A sum of squares for a Heisenberg magnet on a graph of six sites and seven bonds

Site i has spin sᵢ and spin vector Sᵢ (ħ = 1). Enclose the lowest eigenvalue E₀ of
  (a) H = 3S₁·S₂ + 4S₂·S₃ + 3S₂·S₄ + 5S₂·S₅ + 3S₃·S₅ + 5S₄·S₅ + 5S₅·S₆, with all spins 1/2
  (b) H = 3S₁·S₂ + S₂·S₃ + S₂·S₄ + 2S₂·S₅ + S₃·S₅ + S₄·S₅ + 3S₅·S₆, with all spins 1/2

Bounds are rounded outwards (lower ones down, upper ones up). Percentages come from the rounded numbers as printed.

(a) The aim is to write the energy as a constant plus squares A†A, whose means cannot be negative. Write [i j] for 4Sᵢ·Sⱼ. For spins ½, [i j]² = 3 − 2[i j] and [i j][j k] + [j k][i j] = 2[i k]. Let K = 4H = 3[1 2] + 4[2 3] + 3[2 4] + 5[2 5] + 3[3 5] + 5[4 5] + 5[5 6], and take
  A₁ = 9 + 2[1 2] + 2[2 3] + [2 4]
    A₁² = 108 + 28[1 2] + 28[2 3] + 16[2 4] + 8[1 3] + 4[1 4] + 4[3 4]
  A₂ = 9 + 2[2 5] + [3 5] + 2[4 5] + 2[5 6]
    A₂² = 120 + 28[2 5] + 16[3 5] + 28[4 5] + 28[5 6] + 4[2 3] + 8[2 4] + 8[2 6] + 4[3 4] + 4[3 6] + 8[4 6]
  A₃ = 1 − [4 6]
    A₃² = 4 − 4[4 6]
  A₄ = 8 + 3[2 3] + [3 5] − 2[3 6]
    A₄² = 106 + 30[2 3] + 14[3 5] − 40[3 6] + 6[2 5] − 12[2 6] − 4[5 6]
Let W = 12A₁² + 21A₂² + 38A₃² + 2A₄², and compare it with the energy term by term:
operator | coefficient in W | in 120K
[1 2] | 12·28 = 336 | 360
[2 3] | 12·28 + 21·4 + 2·30 = 480 | 480
[2 4] | 12·16 + 21·8 = 360 | 360
[2 5] | 21·28 + 2·6 = 600 | 600
[3 5] | 21·16 + 2·14 = 364 | 360
[4 5] | 21·28 = 588 | 600
[5 6] | 21·28 + 2·(−4) = 580 | 600
[1 3] | 12·8 = 96 | 0
[1 4] | 12·4 = 48 | 0
[3 4] | 12·4 + 21·4 = 132 | 0
[2 6] | 21·8 + 2·(−12) = 144 | 0
[3 6] | 21·4 + 2·(−40) = 4 | 0
[4 6] | 21·8 + 38·(−4) = 16 | 0
1 | 12·108 + 21·120 + 38·4 + 2·106 = 4180 | 0
So 120K = W − 4180 + 24[1 2] − 4[3 5] + 12[4 5] + 20[5 6] − 96[1 3] − 48[1 4] − 132[3 4] − 144[2 6] − 4[3 6] − 16[4 6]. As ⟨W⟩ ≥ 0 and each bracket is −3 or 1, 4E₀ ≥ (−4180 − 72 − 4 − 36 − 60 − 96 − 48 − 132 − 144 − 4 − 16)/120 = −599/15 ≥ −39.9334.

For an upper bound, take the state with
  S₁ + S₃ (spin 1) and S₂ coupled to spin 1/2 up, with scalar product −1 and ⟨S₁ᶻ⟩ = ⟨S₃ᶻ⟩ = 1/3, ⟨S₂ᶻ⟩ = −1/6
  S₄ + S₆ (spin 1) and S₅ coupled to spin 1/2 up, with scalar product −1 and ⟨S₄ᶻ⟩ = ⟨S₆ᶻ⟩ = 1/3, ⟨S₅ᶻ⟩ = −1/6
In a group of sites at its largest spin p, Sᵢ acts as sᵢ/p times the group's spin, and an inner bond gives sᵢsⱼ. The moments follow from a rule: if spins p and q are coupled to total spin S with Sᶻ = S, the first has the mean z component [S(S+1) + p(p+1) − q(q+1)]/(2S + 2). A bond between separate factors of the state gives ⟨Sᵢᶻ⟩⟨Sⱼᶻ⟩. This gives ⟨H⟩ = 3·(−1/2) + 4·(−1/2) + 3·(−1/6)·(1/3) + 5·(−1/6)·(−1/6) + 3·(1/3)·(−1/6) + 5·(−1/2) + 5·(−1/2) = −313/36 ≤ −8.6944.

Hence −9.9834 ≤ E₀ ≤ −8.6944, a gap of 15% of the trial energy's depth below the spectrum's mean (at 0). Numerically (uncertified) E₀ ≈ −8.9886, so the lower bound has 77% of the slack.

(b) H is unchanged by the site permutations (3 4) and (1 6)(2 5). Average the ground state over the group that these generate, and write ≃ between operators that then have equal means. Let K = 4H ≃ 6[1 2] + 4[2 3] + 2[2 5], and take
  A₁ = 1 + [2 3] − 4[3 5] − 6[3 6]
    A₁² = 160 − 40[3 5] − 84[3 6] − 8[2 5] − 12[2 6] + 48[5 6] ≃ 160 − 40[2 3] − 84[1 3] − 8[2 5] − 12[1 5] + 48[1 2]
  A₂ = 10 + 3[1 2] + [2 3] + [2 4] + [2 5]
    A₂² = 136 + 42[1 2] + 18[2 3] + 18[2 4] + 18[2 5] + 6[1 3] + 6[1 4] + 6[1 5] + 2[3 4] + 2[3 5] + 2[4 5] ≃ 136 + 42[1 2] + 40[2 3] + 18[2 5] + 12[1 3] + 6[1 5] + 2[3 4]
Let W = A₁² + 7A₂²:
operator | in W | in 60K
[1 2] | 48 + 7·42 = 342 | 360
[2 3] | −40 + 7·40 = 240 | 240
[2 5] | −8 + 7·18 = 118 | 120
[1 3] | −84 + 7·12 = 0 | 0
[1 5] | −12 + 7·6 = 30 | 0
[3 4] | 7·2 = 14 | 0
1 | 160 + 7·136 = 1112 | 0
So 60K ≃ W − 1112 + 18[1 2] + 2[2 5] − 30[1 5] − 14[3 4]. Thus 4E₀ ≥ (−1112 − 54 − 6 − 30 − 14)/60 = −304/15 ≥ −20.2667.

For an upper bound, take 4a − b, where a = (1,2)(3,4)(5,6), b = (1,6)(2,5)(3,4) are products of singlets (↑↓ − ↓↑)/√2. Between two of them, Sᵢ·Sⱼ is −3/4 or 3/4 times the overlap if their bonds link i to j in an odd or even number of steps, and otherwise 0. So
  ⟨a|H|a⟩ = (3/4)(−3 − 3) = −9/2
  ⟨a|b⟩ = −1/2, ⟨a|H|b⟩ = (−3/8)(−3 − 2 − 3) = 3
  ⟨b|H|b⟩ = (3/4)(−2) = −3/2
and ⟨H⟩ = [16·(−9/2) − 8·3 − 3/2]/[16 − 8·(−1/2) + 1] = −65/14 ≤ −4.6428.

Hence −5.0667 ≤ E₀ ≤ −4.6428, a gap of 9.1% of the trial energy's depth below the spectrum's mean (at 0). Numerically E₀ ≈ −4.8921, so the upper bound has 59% of the slack.